Nine strictly correlated electrons in a Gaussian cloud with a Gaussian core

In continuous three-dimensional space, nine electrons have a density ρ that is the sum of a part ∝ exp(−r²), holding 1.5, and a part ∝ exp(−r²/9), holding 7.5. Pairs at distance d repel with w = exp(−d/2)/d. V is the least mean repulsion of any plan, a joint distribution of the 9 positions with density ρ.

Bounds on V are rounded outwards (lower ones down, upper ones up), and percentages come from the printed numbers unless stated otherwise.

A first bound uses only ∫r²ρ = 1.5·1.5 + 7.5·13.5 = 103.5. As Σ_{i<j} d² = 9Σ|r_i|² − |Σr_i|², the mean d² of the 36 pairs is at most (1/4)·103.5 = 25.875, and since w is falling and convex in d², V is at least 36 times w at that d²: V ≥ 0.55.

Upper bounds. The mean number N(r) within r is 1, 2, … at r = 1.09, 1.61, 2.15, 2.66, 3.14, 3.64, 4.22, 5.02. Cut ρ into 1800 thin shells of equal weight, deal them into 200 equally likely configurations, optimize each one's angles and rotate it at random. Placing electrons at N(r) = t, 1 + t, 2 + t, … for 0 < t < 1 gives V ≤ 1.4738, the zigzag t, 2 − t, 2 + t, 4 − t, 4 + t, … gives 1.4436, and annealing the deal gives 1.4390 (14 s).

Lower bounds. Suppose w ≥ g = u(r) + u(r′) + Σ_{l≤L} K_l(r, r′) P_l(cos θ) at all radii and mutual angles θ, where each kernel K_l is positive semidefinite. Summed over all pairs and self-pairs, its term is a sum of squared multipole moments, which average at least those of ρ (zero for l > 0). So V ≥ 8∫ρu + ½∬ρρK₀ − ½Σ∫ρK_l(r, r). A semidefinite program finds g in 18 radial splines, and interval arithmetic checks it everywhere, lowering it slightly where needed. Gaps to the best plan are relative to its repulsion:
L | unknowns | V ≥ | gap | time | g at r = r′ = 2.9
0 | 171 | 0.7668 | 47% | 6 s | 0.0095
1 | 342 | 1.3315 | 7.5% | 9 s | 0.0298 + 0.0314 cos θ
2 | 513 | 1.4217 | 1.2% | 12 s | 0.0410 + 0.0510 cos θ + 0.0195 P₂
3 | 684 | 1.4331 | 0.41% | 12 s | 0.0464 + 0.0602 cos θ + 0.0302 P₂ + 0.0073 P₃
4 | 855 | 1.4332 | 0.40% | 16 s | 0.0464 + 0.0603 cos θ + 0.0303 P₂ + 0.0073 P₃
Terms of g under 0.00005 in size are left out.

So 1.4332 ≤ V ≤ 1.4390. What follows is uncertified. In the best plan, multipole fluctuations account for 13% of the unrounded gap (l = 1), 11% (l = 2) and 14% (l = 3). The rest is any other l, w − g on the plan's pairs, and discretization.

The bound's derivative approximates the Kantorovich potential v = δV/δρ; a trap −v would balance the repulsion. The last three columns are averages over the best plan, for an electron at r and for the count within r:
r | N(r) | ρ | v − v(6.4) | outward force | distance to nearest neighbour | count's variance
0.56 | 0.20 | 0.25 | 0.918 | 0.21 | 2.0 | 0.16
0.86 | 0.60 | 0.17 | 0.844 | 0.27 | 2.0 | 0.24
1.3 | 1.41 | 0.091 | 0.714 | 0.30 | 2.0 | 0.24
1.8 | 2.35 | 0.045 | 0.562 | 0.29 | 2.2 | 0.32
2.3 | 3.29 | 0.029 | 0.428 | 0.24 | 2.5 | 0.45
2.7 | 4.09 | 0.022 | 0.339 | 0.20 | 2.8 | 0.34
3.1 | 4.91 | 0.017 | 0.265 | 0.17 | 3.0 | 0.51
3.5 | 5.73 | 0.013 | 0.204 | 0.14 | 3.1 | 0.46
4 | 6.65 | 0.0084 | 0.143 | 0.11 | 3.4 | 0.29
4.6 | 7.54 | 0.0048 | 0.0881 | 0.081 | 4.0 | 0.31
5.5 | 8.39 | 0.0017 | 0.0331 | 0.049 | 4.4 | 0.35
6.4 | 8.79 | 0.00053 | 0 | 0.029 | 5.1 | 0.19

How closely the rounded series for g follow w at r = r′ = 2.9:
θ | w | L = 1 | L = 2 | L = 4
15° | 0.9047 | 0.0601 | 0.1078 | 0.1378
30° | 0.3145 | 0.0570 | 0.0974 | 0.1199
45° | 0.1485 | 0.0520 | 0.0819 | 0.0953
60° | 0.0809 | 0.0455 | 0.0641 | 0.0696
75° | 0.0485 | 0.0379 | 0.0464 | 0.0474
90° | 0.0314 | 0.0298 | 0.0313 | 0.0313
105° | 0.0218 | 0.0217 | 0.0200 | 0.0212
120° | 0.0162 | 0.0141 | 0.0131 | 0.0157
150° | 0.0108 | 0.0026 | 0.0090 | 0.0107
180° | 0.0095 | −0.0016 | 0.0095 | 0.0091

Each program's dual is a relaxed pair distribution. In any plan 9 + 2⟨Σ_{i<j} P_l(cos θ)⟩ is a mean square, but these distributions need to keep it nonnegative only for l ≤ L:
l | L = 1 | L = 2 | L = 4 | plan
1 | 0.7 | 0.1 | 0.03 | 0.3
2 | −22 | 2.8 | 2.1 | 2.5
3 | 18 | −10 | 1.3 | 1.9
4 | 29 | 34 | 14 | 21
5 | −2.4 | −0.7 | 16 | 4
6 | −1.4 | 17 | 1.4 | 13

Some of the plan's configurations, as radii and angles from the outermost, with their repulsion before rounding:
6.2 at 0°, 5.3 at 80°, 3.5 at 143°, 2.8 at 68°, 2.8 at 68°, 2.4 at 118°, 2.4 at 118°, 1.6 at 35°, 0.44 at 130°: repulsion 1.42
6.2 at 0°, 4.8 at 78°, 3.7 at 153°, 3.3 at 72°, 3.0 at 71°, 2.3 at 114°, 1.9 at 115°, 1.5 at 23°, 0.65 at 117°: repulsion 1.43
5.6 at 0°, 4.6 at 77°, 3.9 at 159°, 3.4 at 73°, 3.3 at 74°, 2.0 at 113°, 2.0 at 113°, 1.4 at 19°, 0.80 at 117°: repulsion 1.44
5.0 at 0°, 4.4 at 76°, 4.1 at 161°, 3.4 at 74°, 3.4 at 74°, 2.0 at 113°, 2.0 at 114°, 1.2 at 19°, 0.92 at 120°: repulsion 1.46
4.3 at 0°, 4.2 at 123°, 4.2 at 83°, 4.2 at 154°, 2.7 at 91°, 2.7 at 91°, 1.7 at 61°, 1.1 at 50°, 1.0 at 174°: repulsion 1.47